Band bottom of a hexagonal array of antidots with space group P6/mmm

A particle in the infinite continuum has H = −∇²/(4π²) + V. The cell is spanned by two unit vectors 120° apart and a perpendicular one of length 0.8. With centres in fractional coordinates, V = 8 in a ball of radius 0.12 centred at (0, 0, 0); V = 15 in balls of radius 0.25 centred at (1/3, 2/3, 0) and (2/3, 1/3, 0); and V = 0 elsewhere. Bound its least energy E₀.

Bounds are rounded outwards (lower ones down, upper ones up), and each term in a sum's upper bound is rounded up. Percentage widths come from the printed numbers.

The balls fill f = (4π/3)×0.12³/(0.8×√3/2) ≈ 0.010447 and 2×(4π/3)×0.25³/(0.8×√3/2) ≈ 0.188937 of the cell. So ⟨V⟩ ≈ 2.9176, its variance is σ² ≈ 34.667, and 0 ≤ E₀ ≤ 2.92. Wave vectors are listed in the reciprocal basis, so exp(2πi G·r) is periodic for integers G = (h, j, l), and |G|² = (4/3)[h² + hj + j² + 1.171875l²]. The ground state is periodic, and every wave but the constant has kinetic energy t = |G|² ≥ 4/3. Temple's bound fails, since 4/3 doesn't exceed ⟨V⟩. Capping all those t at 4/3 lowers H to 4/3 + V minus 4/3 times the projector on the constant. So E is a lower bound if 4/3 + V − E is positive, with harmonic mean at least 4/3. At E = 0.24 that mean is 1/(0.010447/(4/3 + 7.76) + 0.188937/(4/3 + 14.76) + 0.800616/(4/3 − 0.24)) ≈ 1.342.

The Fourier coefficients are V(G) = Σ V f F S, where F = 3(sin x − x cos x)/x³ at x = 2π|G| × radius, and S is the mean of exp(−2πi G·r) over the centres. Let w sum |V(G)|² over a set of equivalent G, so that by Parseval the w total σ². Off the constant, H ≥ t, so by the Schur complement any E below 4/3 with Σ w/(t − E) ≤ ⟨V⟩ − E is a lower bound. Try E = −2.82, with F and w calculated from unrounded values:

G | count | t | x | F | S | w | w/(t + 2.82) ≤
(1, 0, 0) | 6 | 4/3 | 0.87, 1.81 | 0.926, 0.707 | 1, −0.5 | 5.1337 | 1.237
(0, 0, 1) | 2 | 1.5625 | 0.94, 1.96 | 0.914, 0.664 | 1, 1 | 7.6674 | 1.750
(1, 0, 1) | 12 | 139/48 | 1.28, 2.67 | 0.845, 0.446 | 1, −0.5 | 3.7732 | 0.661
(1, 1, 0) | 6 | 4 | 1.51, 3.14 | 0.790, 0.304 | 1, 1 | 5.1616 | 0.757
(2, 0, 0) | 6 | 16/3 | 1.74, 3.63 | 0.728, 0.172 | 1, −0.5 | 0.2014 | 0.025
(1, 1, 1) | 12 | 5.5625 | 1.78, 3.70 | 0.717, 0.153 | 1, 1 | 2.9346 | 0.351
(0, 0, 2) | 2 | 6.25 | 1.88, 3.93 | 0.687, 0.103 | 1, 1 | 0.2422 | 0.027
(2, 0, 1) | 12 | 331/48 | 1.98, 4.12 | 0.659, 0.062 | 1, −0.5 | 0.0131 | 0.002

The remaining 9.5398, or 28% of σ², has t ≥ 91/12 and adds at most 0.917. The total, 5.727, is under ⟨V⟩ − E ≥ 5.737, so E₀ ≥ −2.82, which is worse than 0.24, and even than min V.

Now keep all waves below t = Λ, and write [g] for a function's matrix in them. Schur's bound subtracts ([V²] − [V]²)/(Λ − E) from [V]. Capping the kinetic energy at Λ replaces [V] by [1/(Λ + V − E)]⁻¹ − Λ + E, since a positive g is at least [1/g]⁻¹. Either way, E is a lower bound if t plus that matrix has no eigenvalue below E.

waves | Λ | Ritz (upper) | Schur | capped | width/(⟨V⟩ − E₀) | time
1 | 4/3 | 2.92 | −3.82 | 0.24 | 113% | 6 ms
21 | 4 | 0.69 | −1.70 | 0.42 | 11% | 9 ms
47 | 6.90 | 0.63 | −0.16 | 0.46 | 7.2% | 13 ms
149 | 14.1 | 0.564 | 0.472 | 0.512 | 2.2% | 48 ms
393 | 26.9 | 0.556 | 0.520 | 0.530 | 1.1% | 0.3 s
977 | 148/3 | 0.550 | 0.536 | 0.538 | 0.51% | 3.2 s

So 0.538 ≤ E₀ ≤ 0.550. The table's percentages take ⟨V⟩ − E₀ as 2.3676. From 149 waves on, the width falls about as Λ^−1.2. The Ritz state has kinetic energy 0.42, and 0.41% and 0.67% of its weight in the two sets of balls, which fill 1.0% and 19%.

Second-order perturbation theory has Σw/t ≈ 3.8503 + 4.9071 + 1.3030 + 1.2904 + 0.0378 + 0.5276 + 0.0388 + 0.0019, plus at most 1.258. Its energy, in [−10.30, −9.03], is provably too low.

At other strengths:

V scaled by | ⟨V⟩ | capped, one wave | E₀ from 393 waves
−1 | −2.92 | −13.94 | [−12.176, −12.081]
0.25 | 0.73 | 0.20 | [0.337, 0.343]
1 | 2.92 | 0.24 | [0.530, 0.556]
4 | 11.67 | 0.26 | [0.643, 0.719]